A two-dimensional donor with Rashba and Dresselhaus couplings, in a Zeeman field

In effective atomic units, H = ½p² + σ_xp_y − ½σ_z − 1/r, with Pauli matrices σ. The Rashba and Dresselhaus constants are 0.5 and 0.5, with x along [110]. Enclose E, the second level with J_z = L_z + σ_z/2 ≡ 1/2 mod 2, in the 2D continuum.

Bounds, including intermediate ones, are rounded outwards (lower ones down, upper ones up). Gaps and percentages come from the printed numbers.

Without the attraction, H₀ has the lowest band ½p² − √(p_y² + 0.5²). At its minimum the spin makes an angle with the field whose cosine is 0.5, and the energy is E₀ = −1²/2 − 0.5²/2 = −0.625.

Giving 0.205p² to the attraction puts its second level in this sector, n = 3/2, at −(2/9)/0.41. Then the band of H₀ − 0.205p² starts at −1²/1.18 − 0.59·0.5²/2 ≥ −0.9213. Together, E ≥ −1.4634.

To prove E ≥ ε, show that H − ε has at most one negative eigenvalue. For a share t of the kinetic energy, write H − ε = [t(p² + λ²)/2 − 1/r] + W. The bracket is diagonal in the Sturmians, which are Coulomb functions with the common exponent λ and ⟨1/r⟩ = 1. Its entries are tλn − 1, with n = radial nodes + |m| + ½, so only the first few are negative. If W ≥ 0, then W ≥ WP(PWP)⁻¹PW for any projector P (Aronszajn), and with P on a few Sturmians that leaves a finite matrix.

Now P takes all Sturmians with n ≤ N. The upper bound is Rayleigh–Ritz's in the same shells, with its own λ, and both are checked in interval arithmetic.
N | functions | λ | t | lower | upper | gap/binding | seconds, given λ
3/2 | 4 | 1.2 | 0.4 | −1.21 | −0.72 | 1.6 | 0.009
5/2 | 9 | 1.2 | 0.31 | −1.035 | −0.870 | 0.53 | 0.01
9/2 | 25 | 1.2 | 0.25 | −0.947 | −0.9264 | 0.066 | 0.01
13/2 | 49 | 1.2 | 0.246 | −0.93593 | −0.93419 | 0.0056 | 0.02
19/2 | 100 | 1.2 | 0.246 | −0.935089 | −0.935045 | 1.4e-4 | 0.03
27/2 | 196 | 1.2 | 0.24 | −0.93507027 | −0.93507008 | 6.1e-7 | 0.04
The binding energy obeys 0.31007008 ≤ E₀ − E ≤ 0.31007027, and relative gaps use its lower end. The earlier lower bound falls short of the best upper one by 170% (shared kinetic energy).

Keeping only the lowest angular momenta, at N = 19/2 and the same λ, with t searched afresh:
max abs(m) | its weight in ψ at N = 27/2 (uncertified) | lower | upper
0 | 0.6948 | −1.60 | −0.72
1 | 0.1371 | −1.13 | −0.861
2 | 0.1224 | −1.018 | −0.909
3 | 0.0246 | −0.949 | −0.9259
4 | 0.0163 | −0.9405 | −0.9319

The best Ritz function's moments (uncertified) are ⟨1/r⟩ ≈ 0.556, ⟨r⟩ ≈ 2.32, ⟨σ_xp_y⟩ ≈ −0.644 and ⟨σ_z⟩ ≈ 0.670.

Other levels, bounded the same way:
sector | level | lower | upper | level − E ≥ | ≤
J_z ≡ −1/2 mod 2 | 1 | −2.19083 | −2.19075 | −1.25576 | −1.25567
J_z ≡ 1/2 mod 2 | 1 | −2.88818 | −2.88816 | −1.95311 | −1.95308

Varying a factor on the coupling:
factor | E₀ | binding at least | at most
0.3 | −0.5 | 0.23336 | 0.23338
0.7 | −0.5 | 0.29986 | 0.29987
1 | −0.625 | 0.31007 | 0.31008
1.4 | −1.044 | 0.26777 | 0.26778
So the binding energy isn't monotonic in it.